Two-electron density-matrix bounds for triplet SbF at 2.3 Å, (10e, 7o)

The bond is stretched from 1.95 to 2.3 Å. H is the Coulomb Hamiltonian of 10 electrons in the 7 natural orbitals of a ³A₂ CASSCF/def2-SVP (core potential on Sb) solution, with 11 inner orbitals (6 a₁, 1 a₂, 2 b₁, 2 b₂) kept full. This finite model is defined by its integrals in double precision, and its lower bounds say nothing about the continuum.

Orbitals (C2v labels; main atomic weights):
1 (a₁): Sb 5sσ
2 (b₁), 3 (b₂): F 2pπ
4 (a₁): σ; F 2p 77%, Sb 5p 21%
5 (b₁), 6 (b₂): Sb 5pπ
7 (a₁): σ*; Sb 5p 66%, F 2p 19%, non-valence 11%

The determinant Φ with occupations |2222110⟩ and unpaired spins up lies at −338.5772 hartree. E is H's lowest triplet eigenvalue, in millihartree (mEh) from there, and −E will be called the correlation energy. How closely does each positivity condition bound E, and what does it forbid?

Energy bounds are rounded outwards (lower ones down, upper ones up). The gaps and percentages that follow come from the printed numbers, and are rounded down where marked ≥.

⟨H⟩ is linear in the one- and two-electron density matrices (the moments), so its minimum under conditions that every state obeys is a lower bound, here certified in interval arithmetic. The minimizing moments are called the optimum. With annihilators a, occupations n = a†a and their total N, ⟨B†B⟩ ≥ 0 for any linear combination B of monomials aa (D), a†a† (Q) or a†a (G). For aaa (T1) or a†aa (T2), the three-electron terms cancel in ⟨B†B + BB†⟩ ≥ 0. With S_z = S = 1, the sum rules are ⟨X(N↑ − 6)⟩ = ⟨X(N↓ − 4)⟩ = ⟨XS₊⟩ = 0 for X = 1 or a†a. They fix 15 ↑↑, 24 ↑↓ and 6 ↓↓ electron pairs, and 0, 3 and 3 hole pairs. The 503 distinct moments fill blocks of these sizes.
operators | A₁ | A₂ | B₁ | B₂
D, Q, ΔS_z = 0 | 17 | 8 | 12 | 12
D, Q, ΔS_z = ±1 | 5 | 4 | 6 | 6
G, ΔS_z = 0 | 34 | 16 | 24 | 24
G, ΔS_z = ±1 | 17 | 8 | 12 | 12
T1, ΔS_z = ±1/2 | 39 | 36 | 36 | 36
T1, ΔS_z = ±3/2 | 7 | 12 | 8 | 8
T2, ΔS_z = ±1/2 | 138 | 108 | 122 | 122
T2, ΔS_z = ±3/2 | 39 | 36 | 36 | 36

H couples Φ by V = 180 mEh to a function with occupations |2220112⟩ that lies Δ = 962 above it, so those two alone reach about Δ/2 − √(V² + Δ²/4) = −33. Full CI (56 ³A₂ functions) gives a state Ψ with the leading weights |2222110⟩ 0.957, |2220112⟩ 0.030, |2121211⟩ 0.0037, |2211121⟩ 0.0037, |2221111⟩ 0.0027, |0222112⟩ 0.00090 and occupations 1.998, 1.995, 1.995, 1.927, 1.005, 1.005, 0.075. Ψ proves E ≤ −42.6782 and is numerically exact, so a lower bound's gap to that is its own slack. Among cheaper upper bounds, CISD (31 functions) gives −40.3 and CISDT (51 functions) gives −42.6617, with excitations counted by orbital occupations.

In the ladder, Pauli caps each spin orbital at one electron. An eigenvalue is the least value of a condition's mean square over B with coefficients of norm 1, and the last column has those below −10⁻⁵ of the next two conditions, at each optimum.
conditions | E ≥ | gap | gap over −E | seconds | eigenvalues
D | −9515 | 9472.3218 | 22195% | 0.3 | Q −4.0, G −21
D+Pauli | −7516 | 7473.3218 | 17511% | 0.3 | Q −1.0, G −7.1
DQ | −132.9 | 90.2218 | 211% | 0.3 | G −0.55, T1 −0.26
DG | −51.73 | 9.0518 | 21% | 0.5 | Q −0.046, T1 −0.038
DQG | −43.150 | 0.4718 | 1.1% | 0.6 | T1 −0.00062, T2 −0.0019
DQG+T1 | −43.005 | 0.3268 | 0.77% | 1.3 | T2 −0.00096
DQG+T2 | −42.6788 | 0.0006 | 0.0014% | 6.2 | –
DQG+T1+T2 | −42.6788 | 0.0006 | 0.0014% | 7.5 | –

D alone lets orbital 1 [Sb 5sσ] hold 4.64 electrons, and Pauli closes 21% of the D gap.

The D+Pauli optimum violates Q, for example on orbitals 2 [F 2pπ] and 5 [Sb 5pπ]. For B = a†₂↑a†₅↑, B†B = (1−n₂↑)(1−n₅↑) = 1 − n₂↑ − n₅↑ + n₂↑n₅↑ has the rounded mean 0.000 in Ψ, but −1.000 in that optimum. In all, Q closes 99% of the D+Pauli gap. Imposing this inequality alone gains next to nothing. All of Q on these 2 orbitals gains next to nothing.

The DQ optimum violates G, for example on orbitals 2 [F 2pπ], 4 [σ], 5 [Sb 5pπ] and 7 [σ*]. Take B₁ = a†₅↓a₂↓, B₂ = a†₄↑a₇↑ and B₃ = a†₄↓a₇↓.
rounded mean of | Ψ | DQ
B₁†B₁ = n₂↓(1−n₅↓) = n₂↓ − n₂↓n₅↓ | 0.994 | 0.755
B₂†B₂ = (1−n₄↑)n₇↑ = n₇↑ − n₄↑n₇↑ | 0.036 | 0.103
B₃†B₃ = (1−n₄↓)n₇↓ = n₇↓ − n₄↓n₇↓ | 0.035 | 0.101
B₁†B₂ = a†₂↓a₅↓a†₄↑a₇↑ = a†₂↓a†₄↑a₇↑a₅↓ | −0.046 | −0.260
B₁†B₃ = a†₂↓a₅↓a†₄↓a₇↓ = a†₂↓a†₄↓a₇↓a₅↓ | −0.037 | −0.260
B₂†B₃ = a†₇↑a₄↑a†₄↓a₇↓ = −a†₄↓a†₇↑a₇↓a₄↑ | 0.003 | 0.002
For B = B₁ + 2B₂ + 2B₃, the last column gives ⟨B†B⟩ = 0.755 + 4×0.103 + 4×0.101 − 4×0.260 − 4×0.260 + 8×0.002 = −0.493, against 0.970 in Ψ. In all, G closes 99.5% of the DQ gap. Imposing this 3×3 block alone gives E ≥ −128.3, or 5.1% of the gain from G. All of G on these 4 orbitals gives E ≥ −93.7, or 44% of that gain.

The DG optimum violates Q, for example on orbitals 4 [σ] and 7 [σ*]. For B = a†₄↑a†₇↑, B†B = (1−n₄↑)(1−n₇↑) = 1 − n₄↑ − n₇↑ + n₄↑n₇↑ has the rounded mean 0.000 in Ψ, but −0.010 in that optimum. In all, Q closes 95% of the DG gap. Imposing this inequality alone gives E ≥ −50.63, or 13% of the gain from Q. All of Q on these 2 orbitals gives E ≥ −50.13, or 19% of that gain.

The DQG optimum violates T1, for example on orbitals 1 [Sb 5sσ], 4 [σ] and 7 [σ*]. Take B₁ = a₄↓a₁↓a₁↑ and B₂ = a₇↓a₇↑a₄↓ (braces are anticommutators).
rounded mean of | Ψ | DQG
{B₁†, B₁} = n₁↑n₁↓n₄↓ + (1−n₁↑)(1−n₁↓)(1−n₄↓) = 1 − n₁↑ − n₁↓ − n₄↓ + n₁↑n₁↓ + n₁↑n₄↓ + n₁↓n₄↓ | 0.9628 | 0.9627
{B₂†, B₂} = n₄↓n₇↑n₇↓ + (1−n₄↓)(1−n₇↑)(1−n₇↓) | 0.0012 | 0.0011
{B₁†, B₂} = [n₄↓ + (1−n₄↓)]a†₁↑a†₁↓a₇↓a₇↑ = a†₁↑a†₁↓a₇↓a₇↑ | −0.0294 | −0.0369
In the last column the cross term's size exceeds the Cauchy–Schwarz limit √(0.9627×0.0011) = 0.0325. For B = B₁ + 21B₂, ⟨B†B + BB†⟩ = 0.9627 + 441×0.0011 − 42×0.0369 = −0.1020, against 0.2572 in Ψ. In all, T1 closes 31% of the DQG gap. Imposing this 2×2 block alone gives E ≥ −43.134, or 11% of the gain from T1. All of T1 on these 3 orbitals gives E ≥ −43.130, or 14% of that gain.

The DQG optimum violates T2, for example on orbitals 1 [Sb 5sσ], 2 [F 2pπ], 4 [σ], 5 [Sb 5pπ] and 7 [σ*]. Take B₁ = a†₁↑a₇↓a₅↓, B₂ = a†₄↑a₂↓a₁↓ and B₃ = a†₇↑a₅↓a₁↓, with {B₁†, B₂} = 0.
rounded mean of | Ψ | DQG
{B₁†, B₁} = (1−n₁↑)n₅↓n₇↓ + n₁↑(1−n₅↓)(1−n₇↓) = n₁↑ − n₁↑n₅↓ − n₁↑n₇↓ + n₅↓n₇↓ | 0.9607 | 0.9612
{B₂†, B₂} = n₁↓n₂↓(1−n₄↑) + (1−n₁↓)(1−n₂↓)n₄↑ | 0.0336 | 0.0343
{B₃†, B₃} = n₁↓n₅↓(1−n₇↑) + (1−n₁↓)(1−n₅↓)n₇↑ | 0.0027 | 0.0024
{B₁†, B₃} = [n₅↓ + (1−n₅↓)]a†₇↑a†₇↓a₁↓a₁↑ = a†₇↑a†₇↓a₁↓a₁↑ | −0.0294 | −0.0369
{B₂†, B₃} = [n₁↓ + (1−n₁↓)]a†₂↓a†₇↑a₅↓a₄↑ = a†₂↓a†₇↑a₅↓a₄↑ | −0.0076 | −0.0079
For B = B₁ + 4B₂ + 18B₃, the last column gives ⟨B†B + BB†⟩ = 0.9612 + 16×0.0343 + 324×0.0024 − 36×0.0369 − 144×0.0079 = −0.1784, against 0.2203 in Ψ. In all, T2 closes 99.9% of the DQG gap. Imposing this 3×3 block alone gives E ≥ −43.139, or 2.3% of the gain from T2. All of T2 on these 5 orbitals gives E ≥ −43.020, or 28% of that gain.

The DQG+T1 optimum violates T2, for example on orbitals 1 [Sb 5sσ], 2 [F 2pπ], 4 [σ], 5 [Sb 5pπ] and 7 [σ*]. Take B₁ = a†₇↓a₂↓a₁↑, B₂ = a†₁↓a₅↓a₄↑ and B₃ = a†₁↓a₇↑a₂↓, with {B₁†, B₂} = 0.
rounded mean of | Ψ | DQG+T1
{B₁†, B₁} = n₁↑n₂↓(1−n₇↓) + (1−n₁↑)(1−n₂↓)n₇↓ = n₇↓ + n₁↑n₂↓ − n₁↑n₇↓ − n₂↓n₇↓ | 0.96150 | 0.96119
{B₂†, B₂} = (1−n₁↓)n₄↑n₅↓ + n₁↓(1−n₄↑)(1−n₅↓) | 0.03359 | 0.03417
{B₃†, B₃} = (1−n₁↓)n₂↓n₇↑ + n₁↓(1−n₂↓)(1−n₇↑) | 0.00270 | 0.00285
{B₁†, B₃} = [n₂↓ + (1−n₂↓)]a†₁↑a†₁↓a₇↓a₇↑ = a†₁↑a†₁↓a₇↓a₇↑ | −0.02941 | −0.03386
{B₂†, B₃} = [(1−n₁↓) + n₁↓]a†₄↑a†₅↓a₇↑a₂↓ = a†₄↑a†₅↓a₇↑a₂↓ | −0.00760 | −0.00796
For B = B₁ + 5B₂ + 23B₃, the last column gives ⟨B†B + BB†⟩ = 0.96119 + 25×0.03417 + 529×0.00285 − 46×0.03386 − 230×0.00796 = −0.06527, against 0.12869 in Ψ. In all, T2 closes 99.8% of the DQG+T1 gap. Imposing this 3×3 block alone gives E ≥ −43.000, or 1.5% of the gain from T2. All of T2 on these 5 orbitals gives E ≥ −42.943, or 19% of that gain.

The optima's moments, here and above, are uncertified. In this selection, n with no arrow counts both spins, and S is an orbital's spin.
rounded mean of | Ψ | DQG+T1+T2 | DQG+T1 | DQG | DQ
n₁ | 1.998 | 1.998 | 1.997 | 1.997 | 1.939
n₂, n₃ | 1.995 | 1.995 | 1.994 | 1.994 | 1.756
n₄ | 1.927 | 1.927 | 1.927 | 1.927 | 1.794
n₅, n₆ | 1.005 | 1.005 | 1.006 | 1.006 | 1.244
n₇ | 0.075 | 0.075 | 0.076 | 0.076 | 0.267
a†₇↑a†₇↓a₄↓a₄↑ | −0.168 | −0.168 | −0.169 | −0.168 | −0.273
a†₇↑a†₇↓a₁↓a₁↑ | −0.029 | −0.029 | −0.034 | −0.037 | −0.069
a†₇↑a†₇↓a₂↓a₂↑ | −0.012 | −0.012 | −0.011 | −0.011 | −0.007
S₅·S₆ | 0.248 | 0.248 | 0.247 | 0.247 | 0.133
S₄·S₇ | −0.005 | −0.005 | −0.005 | −0.005 | −0.003

So −42.6788 ≤ E ≤ −42.6782. CISD provably holds at least 40.3/43.150 ≥ 93.3% of the correlation energy by DQG, and 40.3/42.6788 ≥ 94.4% by DQG+T1+T2.